28 electrons with spin and two valleys in a two-dimensional parabolic dot

N = 28 electrons with spin and two valleys have H = Σ½(pᵢ² + rᵢ²) + ΣV(rᵢⱼ) on ℝ², in oscillator units, with V = 1/r for each of 378 pair distances r. E is the ground-state energy.

Bounds are rounded outwards (lower ones down, upper ones up), and the constants in the tangent bound in the safe direction. Gaps come from the printed numbers.

Filling shells gives 4 × 1 + 8 × 2 + 12 × 3 + 4 × 4 = 72 for V = 0, of which 71 is internal. Keeping fractions x of the internal kinetic energy and y of the trap leaves 71√(xy).

Tangent: convexity in r² gives 1/r ≥ 3/(2 × 3.3) − r²/(2 × 3.3³). Over 378 pairs that uses 28 × 1/3.3³ ≤ 0.77915 of the trap, so E ≥ 1 + 71√0.22085 + 567/3.3, at least 206.18.

Pairs: give them 0.5 of the kinetic energy and 0.89 of the trap, as 1p²/28 + 0.89r²/56 + 1/r each. Its levels are certified to be at least 0.5162 if even and 0.5199 if odd, and the Young diagram [4⁷] allows the most even pairs, (378 − 42)/2 = 168. So E ≥ 1 + 71√(0.5 × 0.11) + 168 × 0.5162 + 210 × 0.5199 ≥ 213.55. Giving them everything, as Hall and Post do, yields 212.62.

Onsager: centre a countercharge 28 on the centre of mass, ρ = 0, with surface density ∝ √(4.35² − ρ²). In the plane its potential is at least 21π(1 − ρ²/37.845)/4.35, and its self-energy is 235.2π/4.35. Spreading each electron on a sphere of radius 4.35/√84 costs at most √84/4.35. As field energy is positive, ΣV + 0.80150 × ½Σρᵢ² ≥ 1 × (254.794 − 58.994) up to rounding, so E ≥ 1 + 71√0.19850 + 195.800, at least 228.43.

From above, average the C(16, 4) determinants of least quanta at internal frequency Ω. By relative quanta q, with 1/r in units of √(πΩ/2):
q | pairs | ⟨1/r⟩ | product
0 | 2457/32 | 1 | 76.781
1 | 2125/16 | 1/2 | 66.406
2 | 2115/32 | 1/2 | 33.047
3 | 559/8 | 3/8 | 26.203
4 | 687/32 | 3/8 | 8.051
5 | 165/16 | 5/16 | 3.223
6 | 21/32 | 5/16 | 0.205
The sum is 213.916, so the energy is 1 + 35.5(Ω + 1/Ω) + 268.104√Ω, and Ω = 0.37 gives E ≤ 273.17.

Relative to the shift 273.17 − 72, the gaps are 33% for the tangent, 30% for pairs and 22% for Onsager, so 228.43 ≤ E ≤ 273.17.

For other N:
N | free | tangent point | tangent bound | radius | Onsager | Ω | upper
14 | 26 | 2.7 | 64.98 | 3.55 | 66.30 | 0.42 | 85.29
27 | 68 | 3.3 | 193.95 | 4.3 | 214.11 | 0.37 | 256.90
29 | 76 | 3.35 | 218.65 | 4.4 | 243.09 | 0.37 | 289.79
56 | 200 | 4.1 | 650.57 | 5.35 | 768.01 | 0.33 | 871.13